The band edge of a layered potential

(a) A particle on the line has H = −d²/dx² + V (ħ²/2m = 1). V is periodic, and each period has layers of widths w = (1/4, 1/2, 1/2) and heights h = (0, 10, 1). Enclose the bottom E₀ of the spectrum.
(b) As in (a), with h = (0, 10, 3).

Bounds are rounded outwards (lower ones down, upper ones up), the free gap is rounded down, and the rank-one test's sum is rounded up. Percentages come from the rounded numbers as printed.

(a) The bottom belongs to a periodic function, and H ≥ V + W′ − W² for any W. The mean of V is μ = (5 + 1/2)/(5/4) = 22/5, an upper bound. With W′ = μ − V, W passes the interfaces at 0, 11/10, −17/10, 0 plus a constant, so centring it gives E₀ ≥ 22/5 − (7/5)² = 61/25 = 2.44.

On one period −d²/dx² ≥ Δ(1 − |1⟩⟨1|), with Δ ≤ 4π²/(Σw)², the free gap, and |1⟩ the normalized constant. By Cauchy–Schwarz, H ≥ E if E < Δ and Σw/(h + Δ − E) ≤ Σw/Δ. Here 64π²/25 > 25 = Δ, and E = 18/5 passes the rank-one test: 5/428 + 5/314 + 5/224 ≤ 0.049928 ≤ 1/20. So E₀ ≥ 18/5 = 3.6.

For an upper bound let g be periodic with mean zero and g″ = V − μ, so that ∫Vg = −∫g′². At depth t in each layer, the first-order correction is
  g = 29/160 − 7t/20 − 11t²/5: ∫g′² = 1093/4800, ∫g² = 1629/512000
  g = −7/160 − 29t/20 + 14t²/5: ∫g′² = 787/2400, ∫g² = 12547/768000
  g = −11/160 + 27t/20 − 17t²/10: ∫g′² = 589/2400, ∫g² = 8587/768000
In all ∫g′² = 769/960, ∫g² = 9431/307200 and ∫(V − μ)g² = 7579/192000. So 1 + g gives E₀ ≤ 22/5 + (−769/960 + 7579/192000)/(5/4 + 9431/307200) < 3.8054.

So 3.6000 ≤ E₀ ≤ 3.8054, a gap of 34% of the depth below V's mean (0.598). Numerically (uncertified) E₀ ≈ 3.80174. On the same scale the lower bounds 2.4400 and 3.6000 miss it by 228% and 34%, and the upper bounds 4.4000 and 3.8054 by 100% and 0.61%.

(b) The mean of V is μ = (5 + 3/2)/(5/4) = 26/5, an upper bound. With W′ = μ − V, W passes the interfaces at 0, 13/10, −11/10, 0 plus a constant, so centring it gives E₀ ≥ 26/5 − (6/5)² = 94/25 = 3.76.

Here 64π²/25 > 25 = Δ, and E = 91/20 passes the rank-one test: 5/409 + 10/609 + 10/469 ≤ 0.049968 ≤ 1/20. So E₀ ≥ 91/20 = 4.55.

At depth t in each layer, the first-order correction is
  g = 27/160 − t/20 − 13t²/5: ∫g′² = 757/4800, ∫g² = 5543/1536000
  g = −1/160 − 27t/20 + 12t²/5: ∫g′² = 201/800, ∫g² = 2961/256000
  g = −13/160 + 21t/20 − 11t²/10: ∫g′² = 421/2400, ∫g² = 5243/768000
In all ∫g′² = 187/320, ∫g² = 2253/102400 and ∫(V − μ)g² = 1391/64000. So 1 + g gives E₀ ≤ 26/5 + (−187/320 + 1391/64000)/(5/4 + 2253/102400) < 4.7577.

So 4.5500 ≤ E₀ ≤ 4.7577, a gap of 47% of the depth below V's mean (0.445). Numerically (uncertified) E₀ ≈ 4.75547. On the same scale the lower bounds 3.7600 and 4.5500 miss it by 224% and 46%, and the upper bounds 5.2000 and 4.7577 by 100% and 0.50%.